18 spin-polarized electrons on Haldane's sphere at 2l = 27 with Coulomb repulsion in graphene's n = 1 level

N = 18 spin-polarized electrons share the 28 orbitals of one Landau level on a sphere, a finite shell with l = 27/2. That is the value 2l = (3/2) N of the conjugate Laughlin ν = 2/3 state. With n_m the number of pairs of angular momentum 2l − m (m odd), and Haldane's pseudopotentials V_m as coefficients,
H = 0.5298 n₁ + 0.3224 n₃ + 0.2515 n₅ + 0.2163 n₇ + 0.1947 n₉ + 0.18 n₁₁ + 0.1694 n₁₃ + 0.1616 n₁₅ + 0.1557 n₁₇ + 0.1513 n₁₉ + 0.1481 n₂₁ + 0.1458 n₂₃ + 0.1445 n₂₅ + 0.1439 n₂₇.
These are the rounded values for 1/r (in units of e²/εℓ) in graphene's n = 1 level (equal parts of n = 0 and n = 1), with r the chord in magnetic lengths ℓ and radius √13. There is no neutralizing background. Bound the ground-state energy E.

Bounds are rounded outwards (lower ones down, upper ones up), and the certificate's constant down. Gaps come from the printed numbers, and the shares of the excess are rounded to sum to 100%.

The 14 numbers n_m ≥ 0 sum to 153. Spread evenly over the pair states they give 38.900, the mean energy of all 1.3×10⁷ states. The occupations 1110000111111111000001111110 of the L_z orbitals give E ≤ 37.873. An unrestricted determinant (0.2 s) gives E ≤ 37.654. The best vector in 246,448 occupation states (44 s) gives E ≤ 37.329. Gaps to the best upper bound are given as shares of the 1.571 gained below that mean.

Minimizing ⟨H⟩ over mean n_m, under conditions that every state obeys, bounds E from below. The rank-k density multipole has the square G_k = 18 + 2 Σ R_k(m) n_m ≥ 0, where the 6j symbol in R_k(m) = 28(−1)^m{27/2 27/2 27−m; 27/2 27/2 k} makes it a polynomial in x = (27 − m)(28 − m)/391.5 − 1: R₁ = x, R₂ = (783 x² + 2 x − 261)/520. The ten holes form h_m = n_m − (2/7) w_m ≥ 0 pairs in a channel of w_m states, so n₁ ≥ 106/7, n₃ ≥ 14, n₅ ≥ 90/7 and so on.
With G₁ alone, the minimum 30.910 has n₇ = 675/13 and n₉ ≈ 101.08, where R₁ ≈ 0.073, −0.126 and G₁ = 0. Dually, with rounded multipliers, every V_m ≥ 0.2084 + 0.1084 R₁, and Σ R_k n_m ≥ −9, so E ≥ 153·0.2084 − 9·0.1084 ≥ 30.909.
With G₁ and G₂ alone, the minimum 33.569 has n₅ ≈ 90.04, n₇ ≈ 25.75 and n₂₇ ≈ 37.21, where R₂ ≈ −0.372, −0.494, 1.000 and G₁ = G₂ = 0. Dually, again with rounded multipliers, every V_m ≥ 0.2300 + 0.1338 R₁ + 0.0477 R₂, so E ≥ 153·0.2300 − 9·0.1815 ≥ 33.556.
With G₁, …, G₃ alone, the minimum 35.547 has n₃ ≈ 51.47, n₅ ≈ 29.06, n₁₅ ≈ 61.25 and n₁₇ ≈ 11.22, where R₃ ≈ −0.424, −0.384, 0.363, 0.154 and G₁ = G₂ = G₃ = 0.
With G₁, …, G₄ alone, the minimum 36.339 has n₁ ≈ 3.98, n₃ ≈ 58.07, n₁₁ ≈ 47.00, n₁₃ ≈ 28.35 and n₂₇ ≈ 15.60, where R₄ ≈ −0.235, −0.359, 0.075, −0.223, 1.000 and G₁ = G₂ = G₃ = G₄ = 0.
Each row gives the bound, and the multipole that its minimum violates most, both from unrounded n_m.
conditions | E ≥ | gap | worst multipole | time
G_k, k ≤ 1 | 30.910 | 409% | G₂ = −130 | <1 ms
G_k, k ≤ 2 | 33.569 | 239% | G₃ = −132 | <1 ms
G_k, k ≤ 3 | 35.547 | 113% | G₄ = −74 | <1 ms
G_k, k ≤ 4 | 36.339 | 63% | G₁₁ = −65 | <1 ms
G_k, k ≤ 5 | 36.764 | 36% | G₉ = −23 | 1 ms
G_k, k ≤ 6 | 36.777 | 35% | G₉ = −37 | 2 ms
G_k, k ≤ 8 | 36.777 | 35% | G₉ = −37 | 2 ms
G_k, k ≤ 10 | 36.796 | 34% | G₁₁ = −26 | 3 ms
G_k, k ≤ 12 | 36.842 | 31% | G₁₃ = −20 | 4 ms
G_k, k ≤ 16 | 36.908 | 27% | G₂₃ = −1.1 | 7 ms
G_k, k ≤ 20 | 36.908 | 27% | G₂₃ = −1.1 | 9 ms
G_k, k ≤ 27 | 36.908 | 27% | all ≥ 0 | 10 ms
all G_k, holes | 37.207 | 7.8% | all ≥ 0 | 20 ms
Onsager's choice, subtracting the potential's own multipole expansion, gives 36.812 (gap 33%).

A rounded certificate for the full linear program subtracts
0.09117 G₁ + 0.05218 G₂ + 0.02183 G₃ + 0.005 G₄ + 0.00044 G₇ + 0.00063 G₁₃ + 0.00145 G₁₄ + 0.00156 G₁₅ + 0.00086 G₁₆ + 0.08244 h₁ + 0.00098 h₉ + 0.00083 h₂₅ + 0.00061 h₂₇
from H, leaving the constant −1.892063 and pair energies ≥ 0.255538. So E ≥ 153·0.255538 − 1.892063 ≥ 37.205. The best trial state's excess of 0.124 over that sits, by unrounded values, in G₃ (31%), G₄ (24%), G₂ (14%), G₁₅ (7%), G₁₄ (6%) and G₇ (5%), with the other 13% in smaller terms. The unrounded certificate, which isn't printed, proves the stronger 37.207.

For cubic O, O†O + OO† has no three-body part, so it constrains the n_m too. Its positivity for O = a†a†a† (T1: 36 blocks up to 5×5, 40 ms) leaves the bound as it is. Adding O = a†a†a (T2: 40 blocks up to 14×14, 0.2 s) gives 37.300 (gap 1.8%). In all, 37.300 ≤ E ≤ 37.329, with the lower bound from the run with T2, whose own certificate isn't printed.

The mean n_m for m ≤ 19 at each optimum, and the structure factor from all the unrounded n_m (uncertified):
m | x | spread evenly | linear program | + T1, T2 | best trial
1 | 0.79 | 21.45 | 15.14 | 15.14 | 15.17
3 | 0.53 | 19.83 | 18.97 | 22.96 | 23.75
5 | 0.29 | 18.21 | 30.91 | 21.29 | 19.81
7 | 0.07 | 16.60 | 13.12 | 16.61 | 16.30
9 | −0.13 | 14.98 | 10.57 | 13.76 | 14.56
11 | −0.31 | 13.36 | 9.77 | 12.63 | 13.41
13 | −0.46 | 11.74 | 12.90 | 12.00 | 12.15
15 | −0.60 | 10.12 | 16.66 | 10.91 | 10.57
17 | −0.72 | 8.50 | 8.08 | 9.32 | 8.81
19 | −0.82 | 6.88 | 6.01 | 7.33 | 7.03
G_k/18 for k = 1, …, 12, linear program: 0, 0, 0, 0, 1.42, 1.25, 0, 0.15, 0.69, 0.52, 1.00, 0.62.
+ T1, T2: 0.00, 0.01, 0.07, 0.27, 0.92, 0.84, 0.65, 0.57, 0.50, 0.44, 0.37, 0.31.
Best trial: 0.00, 0.02, 0.10, 0.32, 0.73, 0.88, 0.75, 0.61, 0.48, 0.38, 0.32, 0.28.

Adding ⟨H⟩ ≤ 37.329 and extremizing each quantity proves that every ground state has 15.14 ≤ ⟨n₁⟩ ≤ 15.45, 22.03 ≤ ⟨n₃⟩ ≤ 24.28, 9.46 ≤ ⟨G₆⟩ ≤ 23.85 and G₁ ≤ 0.323. As L(L + 1) = 195.75 G₁, its angular momentum is L ≤ 7, out of a possible 90.